Delsarte–Yudin and Cohn–Woo three-point bounds for 42 particles on the sphere S³ with the logarithmic repulsion −ln r

N = 42 classical particles lie on the unit sphere in ℝ⁴, and r is the chord between two. The energy E sums −ln r over all 861 pairs, and E₀ is its minimum.

Bounds are rounded outwards (lower ones down, upper ones up). The percentages that pairs and triples leave or close come from the printed bounds, and shares of the slack are rounded so that they add up.

With t = x·y = 1 − r²/2, a pair has f(t) = −½ ln(2 − 2t). The zonal polynomials of S³ are P₁ = t, P₂ = (4t² − 1)/3, P₃ = 2t³ − t, P₄ = (16t⁴ − 12t² + 1)/5, P₅ = (16t⁵ − 16t³ + 3t)/3, P₆ = (64t⁶ − 80t⁴ + 24t² − 1)/7, P₇ = 16t⁷ − 24t⁵ + 10t³ − t, … By the addition theorem, each structure factor S_k = 1 + (1/21) Σ_pairs P_k(t) is a sum of squares. For h = Σ c_k P_k,
E = 882 c₀ − 21 h(1) + Σ_pairs (f − h) + 21 Σ_(k≥1) c_k S_k,
so E₀ ≥ 882 c₀ − 21 h(1) if h ≤ f and c₁, c₂, … ≥ 0.

Where should h touch f? The uniform moments are ⟨t^j⟩ = 0, 1/4, 0, 1/8, 0, 5/64, 0, 7/128, … If S₁ to S_m vanished, a particle's 41 partners would have Σ t^j = 42⟨t^j⟩ − 1 = −1, 19/2, −1, 17/4, −1, 73/32, −1, 83/64, … up to j = m. Rule m, the Gauss or Radau quadrature for these sums, puts w partners at each root t of a polynomial. As f's derivatives are nonnegative, its Hermite interpolant there is an h ≤ f. Each has c_k ≥ 0, and proves E₀ ≥ 21 Σ w f. The last column is the rule's own 1 + Σ w P_(m+1)(t), which no real configuration can make negative. All entries are calculated from the unrounded t and w.
m | polynomial | t (w) | f(t) | lower bound | S_(m+1)
1 | 41t + 1 | −0.024 (41) | −0.3586 | −308.8 | −13
2 | (t + 1)(80t − 17) | −1 (8.01), 0.213 (32.99) | −0.6931, −0.2271 | −274.0 | −13
3 | 74t² + 6t − 17 | −0.522 (19.81), 0.440 (21.19) | −0.5564, −0.05624 | −256.53 | −6.4
4 | (t + 1)(102t² − 22t − 17) | −1 (2.75), −0.314 (21.94), 0.530 (16.31) | −0.6931, −0.4833, 0.03104 | −252.04 | −6.0
5 | 28t³ + 6t² − 12t − 1 | −0.733 (9.24), −0.081 (19.49), 0.600 (12.26) | −0.6214, −0.3856, 0.1112 | −249.831 | −2.6
6 | (t + 1)(176t³ − 6t² − 66t + 1) | −1 (1.1), −0.603 (11.51), 0.015 (17.51), 0.622 (10.88) | −0.6931, −0.5826, −0.3389, 0.1401 | −249.367 | −0.60
7 | 96t⁴ + 80t³ − 42t² − 30t + 1 | −0.929 (2), −0.561 (11.36), 0.032 (16.93), 0.625 (10.71) | −0.6751, −0.5692, −0.3303, 0.1435 | −249.330 | 5.1
At m = 8, the rule has a root outside (−1, 1). Rule 7 has S₉ = 2.9, S₁₀ = −2.6, S₁₁ = 0.68, S₁₂ = 1.1, S₁₃ = 0.96. Imposing S_k ≥ 0 up to k = 24 gives −249.312.

For an explicit h of degree 6, round the nodes to −1, −0.6, −0.6, 0, 0, 0.6, 0.6 (doubled where h is tangent). Calculated unrounded and shown to 6 decimals, f's divided differences are
order 0: −0.693147, −0.581575, −0.581575, −0.346574, −0.346574, 0.111572, 0.111572
order 1: 0.278929, 0.3125, 0.39167, 0.5, 0.763576, 1.25
order 2: 0.083926, 0.131949, 0.180551, 0.439293, 0.810707
order 3: 0.048023, 0.081002, 0.215618, 0.619024
order 4: 0.032979, 0.112181, 0.336172
order 5: 0.049501, 0.186659
order 6: 0.085724
h = −0.693147 + 0.278929(t + 1) + 0.083926(t + 1)(t + 0.6) + 0.048023(t + 1)(t + 0.6)² + 0.032979(t + 1)(t + 0.6)²t + 0.049501(t + 1)(t + 0.6)²t² + 0.085724(t + 1)(t + 0.6)²t²(t − 0.6)
= −0.346574 + 0.5t + 0.240328t² + 0.148421t³ + 0.162455t⁴ + 0.186659t⁵ + 0.085724t⁶
= −0.259488 + 0.632542 P₁ + 0.307792 P₂ + 0.16754 P₃ + 0.084253 P₄ + 0.034999 P₅ + 0.009376 P₆.
Here f − h = (t + 1)(t + 0.6)²t²(t − 0.6)² f⁽⁷⁾(ξ)/5040 ≥ 0, h(1) = 0.97701 and E₀ ≥ −249.39.

Could real particles follow rule 7? Call its shells A, B, C, D. The polynomials ℓ_a = Σ ℓ_ak P_k that are 1 on shell a and 0 on the others are 0.0232 − 0.2755 P₁ + 0.1307 P₂ − 0.9084 P₃, 0.3348 − 0.3488 P₁ + 0.7892 P₂ + 1.9308 P₃, 0.3235 − 0.267 P₁ − 1.9212 P₂ − 1.4802 P₃, 0.3185 + 0.8913 P₁ + 1.0013 P₂ + 0.4578 P₃. Sums of their products would be uniform averages, so a pair in shell c, at t, would carry 42 Σ ℓ_ak ℓ_bk P_k(t)/n_k − ℓ_a(1)δ_bc − ℓ_b(1)δ_ac triangles with the other sides a and b, where n_k = 1, 4, 9, 16 counts harmonics. The table uses the unrounded t and ℓ, and takes each triangle on one of its sides.
ab on c | Gram determinant | count
AA on A | −3.196 | −0.057
AB on A | −2.01 | 0.187
AC on A | −0.673 | −0.401
AD on A | −0.038 | 1.275
BB on A | −1.077 | −0.714
BC on A | −0.146 | 2.921
BD on A | 0.083 | 8.961
CC on A | 0.133 | 13.905
CD on A | −0.292 | 0.507
DD on A | −1.37 | −0.036
BB on B | −0.296 | 0.865
BC on B | 0.39 | 5.176
BD on B | 0.374 | 4.44
CC on B | 0.682 | 6.654
CD on B | 0.272 | 4.586
DD on B | −0.533 | 0.099
CC on C | 0.997 | 5.207
CD on C | 0.609 | 4.615
DD on C | 0.243 | 2.956
DD on D | 0.317 | 4.934
The count is negative for AA on A, AC on A, BB on A and DD on A. The count is positive, although a negative determinant forbids the triangle, for AB on A, AD on A, BC on A, CD on A, BB on B and DD on B.

For three distinct particles x, y, z let u = x·y, v = x·z, p = y·z − uv and q = (1 − u²)(1 − v²). The zonal polynomials of the azimuths about x become Q₀ = 1, Q₁ = p, Q₂ = (3p² − q)/2, Q₃ = (5p³ − 3pq)/2, Q₄ = (35p⁴ − 30p²q + 3q²)/8, Q₅ = (63p⁵ − 70p³q + 15pq²)/8, … Averaged over triples, M_k[i, j] = 40⟨u^i v^j Q_k⟩ + ⟨u^(i+j) (1 − u²)^k⟩ is positive semidefinite, by the same addition theorem, and the Gram determinant requires q ≥ p². A semidefinite program adds this up to total degree D, and interval arithmetic verifies its bound.
D | moments | nearest shells t (w) with w > 0.06, uncertified | lower bound | seconds
14 | 146 | …, −0.43 (1.1), −0.12 (7.3), 0.09 (11.1), 0.6 (1.1), 0.63 (9.4) | −249.307 | 4.0
16 | 203 | …, −0.12 (8.1), 0.07 (7.5), 0.19 (3.3), 0.63 (9.8), 0.66 (0.5) | −249.280 | 13

The best of 1000 numerical descents has, numerically, 4 kinds of site (24 + 12 + 4 + 2), with t from −1 to 0.691. Its verified energy gives −249.280 ≤ E₀ ≤ −249.147. Random positions average −215.25, so the correlation energy (the amount that the upper bound saves) is 33.90. Pairs alone leave 0.49% of the correlation energy. Triples close 3.0% of that at D = 14 and 19.4% at D = 16, leaving 0.39%.

At D = 16 the gain over pairs (uncertified) falls to 53% without M₁, 80% without M₂, 68% without M₃ and 93% without M₄. It stays above 95% without any one of q ≥ p², M₀ and M₅. These tests don't cover the other constraints. S₁ to S₁₀ are 0, 0, 0, 0, 0, 0.0098, 0.19, 5.4, 0.53, 0.43 in the relaxed optimum (where 0 means under 10⁻⁴) and 0, 5.4×10⁻⁵, 0.00018, 0.014, 0.00042, 0.040, 0.70, 4.5, 0.55, 0.63 in the trial. On the trial, the certificate's slack comes from penalized triangles (60%), M₂ (17%), M₄ (6%), M₃ (6%) and smaller terms (11%). No pair's slack can exceed the gap, so interval bounds on it show that a ground state has every r ≥ 0.28.